Density-matrix bounds for methylphosphaethyne (CH₃CP) as the C1–P bond stretches, (8e, 7o)

The model geometry is C3v, with these bond lengths in Å: C1–P 1.55; C1–C2 1.46; C2–H1, C2–H2, C2–H3 1.10. Angles: P–C1–C2 180°, H1–C2–C1 111°. From there C1–P is set to r = 1.3, 1.55, 1.9, 2.2, 2.6, 3.1 and 3.9 Å, the pieces moving rigidly. At each point H is the Coulomb Hamiltonian of 8 electrons in the 7 natural orbitals of a ¹A′ CASSCF/cc-pVDZ solution, with 11 inner orbitals (9 a′, 2 a″) kept full. This finite model is defined by its integrals in double precision, and its lower bounds say nothing about the continuum.

Orbitals at 1.55 Å (Cs labels; main atomic weights):
1 (a′): mainly s; P 3s 78%, C1 2p 10%
2 (a′): σ(C1–P); P 3p 52%, C1 2s 23%
3 (a′), 4 (a″): π(C1–P); P 3p 51%, C1 2p 47%
5 (a′), 6 (a″): π*(C1–P); C1 2p 49%, P 3p 48%
7 (a′): σ*(C1–P); P 3p 44%, C1 2s 28%

E(r) is H's lowest singlet eigenvalue, in millihartree (mEh) from −418.173 hartree. The correlation energy will mean its depth below the restricted Hartree–Fock solution of H that is reached from Φ, the closed-shell determinant of these orbitals with most weight in that state. How do the lower bounds hold up along this path, and do MP2 or coupled cluster fall below them?

Energy bounds are rounded outwards (lower ones down, upper ones up), and MP2, CCSD and CCSD(T) energies towards E. The bounds' gaps, and the percentages that follow, come from the printed numbers.

⟨H⟩ is linear in the one- and two-electron density matrices (the moments), so its minimum under conditions that every state obeys is a lower bound, here certified in interval arithmetic. The minimizing moments are called the optimum. With annihilators a, occupations n = a†a and their total N, ⟨B†B⟩ ≥ 0 for any linear combination B of monomials aa (D), a†a† (Q) or a†a (G). For aaa (T1) or a†aa (T2), the three-electron terms cancel in ⟨B†B + BB†⟩ ≥ 0. The moments are spin-invariant, and obey the sum rules ⟨X(N − 8)⟩ = ⟨XS_z⟩ = 0 for X = 1 or a†a.

Full CI gives the trial state Ψ (¹A′), which is numerically exact, so the gaps below are the lower bounds' own slack.
r | natural occupations | weight of Φ | correlation energy | E ≤
1.3 Å | 1.99 1.98 1.95 1.95 0.05 0.05 0.02 | 0.94 | 84.6 | 15.270
1.55 Å | 1.99 1.97 1.92 1.92 0.08 0.08 0.03 | 0.91 | 106 | −106.747
1.9 Å | 1.99 1.95 1.84 1.84 0.16 0.16 0.05 | 0.83 | 149 | −46.79
2.2 Å | 1.99 1.90 1.71 1.71 0.29 0.29 0.10 | 0.70 | 181 | 31.76
2.6 Å | 2.00 1.73 1.43 1.43 0.57 0.57 0.27 | 0.43 | 203 | 102.95
3.1 Å | 2.00 1.39 1.13 1.13 0.87 0.87 0.61 | 0.17 | 233 | 135.433
3.9 Å | 2.00 1.12 1.03 1.03 0.97 0.97 0.88 | 0.08 | 293 | 143.133

Lower bounds, with each gap as a share of the correlation energy:
r | DQ | DQG | DQG+T1 | DQG+T1+T2
1.3 Å | −350 (432%) | 8.29 (8.3%) | 11.89 (4.0%) | 14.817 (0.54%)
1.55 Å | −592 (458%) | −115.36 (8.1%) | −111.65 (4.6%) | −107.644 (0.85%)
1.9 Å | −779 (491%) | −59.77 (8.7%) | −55.33 (5.7%) | −48.99 (1.5%)
2.2 Å | −920 (526%) | 15.55 (9.0%) | 20.65 (6.1%) | 28.34 (1.9%)
2.6 Å | −1104 (595%) | 84.53 (9.1%) | 92.58 (5.1%) | 99.57 (1.7%)
3.1 Å | −1291 (612%) | 127.06 (3.6%) | 133.24 (0.94%) | 134.962 (0.20%)
3.9 Å | −1486 (556%) | 142.203 (0.32%) | 143.076 (0.019%) | 143.127 (0.0020%)
mean seconds | 0.05 | 0.09 | 0.2 | 1.4

Next is the DQG optimum, uncertified. An eigenvalue is the least value of a condition's mean square over B with coefficients of norm 1 (– if above −10⁻⁵).
r | DQG gap | largest difference from Ψ's occupations | T1 eigenvalue | T2 eigenvalue | gap closed by T1
1.3 Å | 6.98 | 0.0080 | −0.0070 | −0.0088 | 52%
1.55 Å | 8.613 | 0.013 | −0.0091 | −0.011 | 43%
1.9 Å | 12.98 | 0.021 | −0.013 | −0.018 | 34%
2.2 Å | 16.21 | 0.011 | −0.015 | −0.023 | 31%
2.6 Å | 18.42 | 0.034 | −0.070 | −0.071 | 44%
3.1 Å | 8.373 | 0.10 | −0.082 | −0.11 | 74%
3.9 Å | 0.930 | 0.043 | −0.077 | −0.11 | 94%

At 1.55 Å, Ψ has the leading weights |2222000⟩ 0.911, |2211110⟩ 0.022, |2202200⟩ 0.019 (digits are occupations of that point's natural orbitals, in order). The DQG optimum violates T2, for example on orbitals 2 [σ(C1–P)], 5 [π*(C1–P)] and 7 [σ*(C1–P)]. Take B₁ = a†₂↓a₇↑a₅↑ and B₂ = a†₅↓a₇↑a₂↑ (braces are anticommutators).
rounded mean of | Ψ | DQG
{B₁†, B₁} = (1−n₂↓)n₅↑n₇↑ + n₂↓(1−n₅↑)(1−n₇↑) = n₂↓ − n₂↓n₅↑ − n₂↓n₇↑ + n₅↑n₇↑ | 0.9431 | 0.9413
{B₂†, B₂} = n₂↑(1−n₅↓)n₇↑ + (1−n₂↑)n₅↓(1−n₇↑) | 0.0036 | 0.0016
{B₁†, B₂} = −[n₇↑ + (1−n₇↑)]a†₅↑a†₅↓a₂↓a₂↑ = −a†₅↑a†₅↓a₂↓a₂↑ | 0.0338 | 0.0535
In the last column the cross term's size exceeds the Cauchy–Schwarz limit √(0.9413×0.0016) = 0.0388. For B = B₁ − 13B₂, ⟨B†B + BB†⟩ = 0.9413 + 169×0.0016 − 26×0.0535 = −0.1793, against 0.6727 in Ψ. Alone, this 2×2 block gives E ≥ −115.32, closing 0.5% of the gap.

That optimum also violates T1, for example on orbitals 2 [σ(C1–P)], 3 [π(C1–P)], 5 [π*(C1–P)] and 7 [σ*(C1–P)]. Take B₁ = a₇↑a₃↑a₂↓ and B₂ = a₅↑a₃↓a₃↑.
rounded mean of | Ψ | DQG
{B₁†, B₁} = n₂↓n₃↑n₇↑ + (1−n₂↓)(1−n₃↑)(1−n₇↑) = 1 − n₂↓ − n₃↑ − n₇↑ + n₂↓n₃↑ + n₂↓n₇↑ + n₃↑n₇↑ | 0.0103 | 0.0080
{B₂†, B₂} = n₃↑n₃↓n₅↑ + (1−n₃↑)(1−n₃↓)(1−n₅↑) | 0.0032 | 0.0009
{B₁†, B₂} = −[n₃↑ + (1−n₃↑)]a†₂↓a†₇↑a₅↑a₃↓ = −a†₂↓a†₇↑a₅↑a₃↓ | −0.0024 | −0.0044
In the last column the cross term's size exceeds the Cauchy–Schwarz limit √(0.0080×0.0009) = 0.0027. For B = B₁ + 2B₂, ⟨B†B + BB†⟩ = 0.0080 + 4×0.0009 − 4×0.0044 = −0.0060, against 0.0135 in Ψ. Alone, this 2×2 block gains next to nothing.

At 2.6 Å, where the DQG gap is largest in mEh, Ψ has the leading weights |2222000⟩ 0.430, |2211110⟩ 0.113, |2202200⟩ 0.106. The DQG optimum violates T2, for example on orbitals 2 [σ(C1–P)], 3, 4 [π(C1–P)] and 5, 6 [π*(C1–P)]. Take B₁ = a†₂↓a₆↑a₅↑ and B₂ = a†₂↓a₄↑a₃↑.
rounded mean of | Ψ | DQG
{B₁†, B₁} = (1−n₂↓)n₅↑n₆↑ + n₂↓(1−n₅↑)(1−n₆↑) = n₂↓ − n₂↓n₅↑ − n₂↓n₆↑ + n₅↑n₆↑ | 0.481 | 0.497
{B₂†, B₂} = (1−n₂↓)n₃↑n₄↑ + n₂↓(1−n₃↑)(1−n₄↑) | 0.058 | −0.004
{B₁†, B₂} = [(1−n₂↓) + n₂↓]a†₅↑a†₆↑a₄↑a₃↑ = a†₅↑a†₆↑a₄↑a₃↑ | 0.062 | 0.099
The last column's −0.004 for B₂ is already impossible, and the cross term makes it worse. For B = B₁ − 4B₂, ⟨B†B + BB†⟩ = 0.497 − 16×0.004 − 8×0.099 = −0.359, against 0.913 in Ψ. Alone, this 2×2 block gives E ≥ 84.74, closing 1.1% of the gap.

That optimum also violates T1, for example on orbitals 2 [σ(C1–P)], 3 [π(C1–P)], 5, 6 [π*(C1–P)] and 7 [σ*(C1–P)]. Take B₁ = a₇↑a₆↑a₃↓ and B₂ = a₆↑a₅↑a₂↓.
rounded mean of | Ψ | DQG
{B₁†, B₁} = n₃↓n₆↑n₇↑ + (1−n₃↓)(1−n₆↑)(1−n₇↑) = 1 − n₃↓ − n₆↑ − n₇↑ + n₃↓n₆↑ + n₃↓n₇↑ + n₆↑n₇↑ | 0.184 | 0.220
{B₂†, B₂} = n₂↓n₅↑n₆↑ + (1−n₂↓)(1−n₅↑)(1−n₆↑) | 0.094 | 0.007
{B₁†, B₂} = −[n₆↑ + (1−n₆↑)]a†₃↓a†₇↑a₅↑a₂↓ = −a†₃↓a†₇↑a₅↑a₂↓ | 0.099 | 0.077
In the last column the cross term's size exceeds the Cauchy–Schwarz limit √(0.220×0.007) = 0.039. For B = B₁ − 2B₂, ⟨B†B + BB†⟩ = 0.220 + 4×0.007 − 4×0.077 = −0.060, against 0.164 in Ψ. Alone, this 2×2 block gives E ≥ 84.70, closing 0.9% of the gap.

At 3.9 Å, Ψ has the leading weights |2211110⟩ 0.099, |2112101⟩ 0.085, |2121011⟩ 0.085. The DQG optimum violates T1, for example on orbitals 2 [σ(C1–P)], 3, 4 [π(C1–P)], 5, 6 [π*(C1–P)] and 7 [σ*(C1–P)]. Take B₁ = a₆↓a₃↑a₂↑, B₂ = a₇↓a₆↑a₅↑ and B₃ = a₇↓a₄↑a₃↑, with {B₁†, B₂} = 0.
rounded mean of | Ψ | DQG
{B₁†, B₁} = n₂↑n₃↑n₆↓ + (1−n₂↑)(1−n₃↑)(1−n₆↓) = 1 − n₂↑ − n₃↑ − n₆↓ + n₂↑n₃↑ + n₂↑n₆↓ + n₃↑n₆↓ | 0.277 | 0.331
{B₂†, B₂} = n₅↑n₆↑n₇↓ + (1−n₅↑)(1−n₆↑)(1−n₇↓) | 0.281 | 0.252
{B₃†, B₃} = n₃↑n₄↑n₇↓ + (1−n₃↑)(1−n₄↑)(1−n₇↓) | 0.272 | 0.123
{B₁†, B₃} = −[n₃↑ + (1−n₃↑)]a†₂↑a†₆↓a₇↓a₄↑ = −a†₂↑a†₆↓a₇↓a₄↑ | 0.219 | 0.181
{B₂†, B₃} = [n₇↓ + (1−n₇↓)]a†₅↑a†₆↑a₄↑a₃↑ = a†₅↑a†₆↑a₄↑a₃↑ | 0.111 | 0.160
For B = B₁ + B₂ − 2B₃, the last column gives ⟨B†B + BB†⟩ = 0.331 + 0.252 + 4×0.123 − 4×0.181 − 4×0.160 = −0.289, against 0.326 in Ψ. Alone, this 3×3 block, the better of two tried, gives E ≥ 142.220, closing 1.8% of the gap.

MP2, CCSD (iterated from the CISD amplitudes) and CCSD(T) are floating-point values for the same H, on the restricted Hartree–Fock solution that Φ relaxes to. A value below a lower bound is marked with the first rung that shows it. A – means that the method was not run, the reference being too poor, or did not converge. Unmarked values lie above E.
r | HOMO–LUMO gap (hartree) | MP2 | CCSD | CCSD(T)
1.3 Å | 0.70 | 23.6 | 16.53 | 15.90
1.55 Å | 0.56 | −100.2 | −104.6 | −105.32
1.9 Å | 0.41 | −45.98 | −41.1 | −43.4
2.2 Å | 0.33 | 97.8 | 42.2 | 19.9 < DQG+T1
2.6 Å | 0.25 | 207.9 | 129.6 | 69.5 < DQG
3.1 Å | 0.19 | 269.3 | – | –
3.9 Å | 0.14 | 260.4 | – | –
CCSD(T) is below this H's exact energy at 2.2 Å and 2.6 Å, at 2.6 Å by at least 99.57 − 69.5 = 30.07 mEh (15% of the correlation energy).

One point's lower bound and another's upper bound enclose E(3.9 Å) − E(1.55 Å), which the trial energies put at 249.88.
conditions | at least | at most | width over that
DQG | 142.203 − (−106.747) = 248.95 | 143.133 − (−115.36) = 258.493 | 3.8%
DQG+T1 | 143.076 − (−106.747) = 249.823 | 143.133 − (−111.65) = 254.783 | 2.0%
DQG+T1+T2 | 143.127 − (−106.747) = 249.874 | 143.133 − (−107.644) = 250.777 | 0.36%
DQG proves that 1.55 Å is the lowest of these points in this orbital space, whereas DQ cannot rule out 1.3 Å, 1.9 Å, 2.2 Å, 2.6 Å, 3.1 Å or 3.9 Å.